Ground-state bootstrap of two planar rotors with chiral coupling

The angles φⱼ have period 2π, and nⱼ = −i ∂/∂φⱼ has no cut-off. H = n₁² + n₂² + V, with
  V = 4 sin(φ₁ − φ₂) − 4 cos 3φ₁.
Bound the ground energy E₀ on both sides.

Bounds are rounded outwards (lower ones down, upper ones up). Gaps and growth factors come from the printed numbers.

The ground state is invariant under (φ₁, φ₂) → (−φ₁, −φ₂ + π). For an angle θ, write i[H, θ] = 2κm with [θ, m] = i, and V′ = i[m, V]. The stationarity of m sin tθ is the recursion 2κt⟨m cos tθ m⟩ = ⟨V′ sin tθ⟩ − ½κt³⟨cos tθ⟩. For instance, at t = 1:
  θ = 3φ₁: κ = 9, m = (1/3)n₁, V′ = (4 cos(φ₁ − φ₂) + 12 sin 3φ₁)/3
    ⟨m cos θ m⟩ = (12 − 27⟨cos 3φ₁⟩ + 4⟨sin(2φ₁ + φ₂)⟩ + 4⟨sin(4φ₁ − φ₂)⟩ − 12⟨cos 6φ₁⟩)/108
  θ = φ₁ − φ₂: κ = 2, m = 0.5n₁ − 0.5n₂, V′ = 4 cos(φ₁ − φ₂) + 6 sin 3φ₁
    ⟨m cos θ m⟩ = −0.25⟨cos(φ₁ − φ₂)⟩ + 0.75⟨cos(2φ₁ + φ₂)⟩ + 0.5⟨sin(2φ₁ − 2φ₂)⟩ − 0.75⟨cos(4φ₁ − φ₂)⟩

For a real periodic F, H is the local energy ε = (H exp F)/exp F plus a positive form in the operators ∂ⱼ − ∂ⱼF. Take
  F = −0.7 sin(φ₁ − φ₂) + 0.3 cos 3φ₁
  ∂₁F = −0.7 cos(φ₁ − φ₂) − 0.9 sin 3φ₁
  ∂₂F = 0.7 cos(φ₁ − φ₂)
  ε = −0.895 + 2.6 sin(φ₁ − φ₂) − 1.3 cos 3φ₁ − 0.63 sin(2φ₁ + φ₂) − 0.49 cos(2φ₁ − 2φ₂) − 0.63 sin(4φ₁ − φ₂) + 0.405 cos 6φ₁
A sum of squares proves ε ≥ −4.4, so E₀ ≥ −4.4. With more harmonics,
  F = −1.1 sin(φ₁ − φ₂) + 0.28 cos 3φ₁ + 0.18 sin(2φ₁ + φ₂) + 0.06 cos(2φ₁ − 2φ₂) + 0.01 sin(4φ₁ − φ₂) − 0.01 cos 6φ₁
  ε = −1.66085 + 1.8048 sin(φ₁ − φ₂) − 1.1766 cos 3φ₁ − 0.0324 sin(2φ₁ + φ₂) + 0.0972 cos(φ₁ + 2φ₂) − 0.0216 sin 3φ₂ − 0.7426 cos(2φ₁ − 2φ₂) − 0.754 sin(4φ₁ − φ₂) − 0.0198 cos 6φ₁ + 0.3684 sin(5φ₁ + φ₂) − 0.0738 cos(4φ₁ + 2φ₂) − 0.264 sin(3φ₁ − 3φ₂) + 0.1558 cos(5φ₁ − 2φ₂) + 0.0996 sin(7φ₁ − φ₂) + 0.0144 cos(4φ₁ − 4φ₂) − 0.0504 cos 9φ₁ − 0.0216 sin(8φ₁ + φ₂) + 0.006 sin(6φ₁ − 3φ₂) − 0.00805 cos(8φ₁ − 2φ₂) − 0.0024 sin(10φ₁ − φ₂) + 0.0018 cos 12φ₁
Now ε ≥ −3.47, so E₀ ≥ −3.47.

At level L, an operator O combines products of up to L of V's exponentials, and of up to L − 1 with one nⱼ. Every state has ⟨O†O⟩ ≥ 0, and the ground state is stationary and has ⟨O†[H, O]⟩ ≥ 0 too. The least and greatest ⟨H⟩ that they allow bound E₀, by exactly checked semidefinite duals. The gap is from the lower bound to the best trial energy, relative to the energy gained from V, −E₀ ≈ 3.09.

L | operators | lower, from ⟨O†O⟩ alone | lower | upper | gap | seconds
1 | 7 | −3.83 | −3.51 | none | 0.14 | 0.07
2 | 23 | −3.169 | −3.106 | −0.25 | 0.0044 | 0.1
3 | 51 | −3.105 | −3.092348 | −2.39 | 2.6×10⁻⁵ | 0.9
4 | 91 | −3.0946 | −3.09226673 | −2.57 | 1.6×10⁻⁷ | 8

Trial states give E₀ ≤ −2.83 (a product state) and E₀ ≤ −3.09226623 (all |nⱼ| ≤ 15). With constraints left out at level 2:

restriction | lower | distance from the best trial energy grows by
no exponential multiplies an nⱼ | −3.20 | ×7.8
only multiples of one term's angle | −3.128 | ×2.6
⟨O†[H, O]⟩ ≥ 0 only at level 1, stationarity kept | −3.156 | ×4.6
no new operator uses 3φ₁ | −3.37 | ×20
no new operator uses φ₁ − φ₂ | −3.28 | ×14

The constraints bound other means too. The last two columns are uncertified.

mean of | certified at level 2, with ⟨H⟩ ≤ the trial energy | an optimum of ⟨O†O⟩ ≥ 0 at level 1 | product state
sin(φ₁ − φ₂) | [−0.774, −0.753] | −0.77 | −0.75
cos 3φ₁ | [0.412, 0.470] | 0.53 | 0.50
n₁² | [1.12, 1.35] | 0.93 | 1.52
n₁n₂ | [−0.327, −0.262] | −0.17 | 0 within 10⁻⁴
n₂² | [0.474, 0.540] | 0.45 | 0.61

Second-order perturbation theory gives −4.89, which is provably too low. The harmonic approximation min V + ½Σω, with min V ≈ −8 and ω ≈ 2.67, 8.99, gives −2.17, which is provably too high.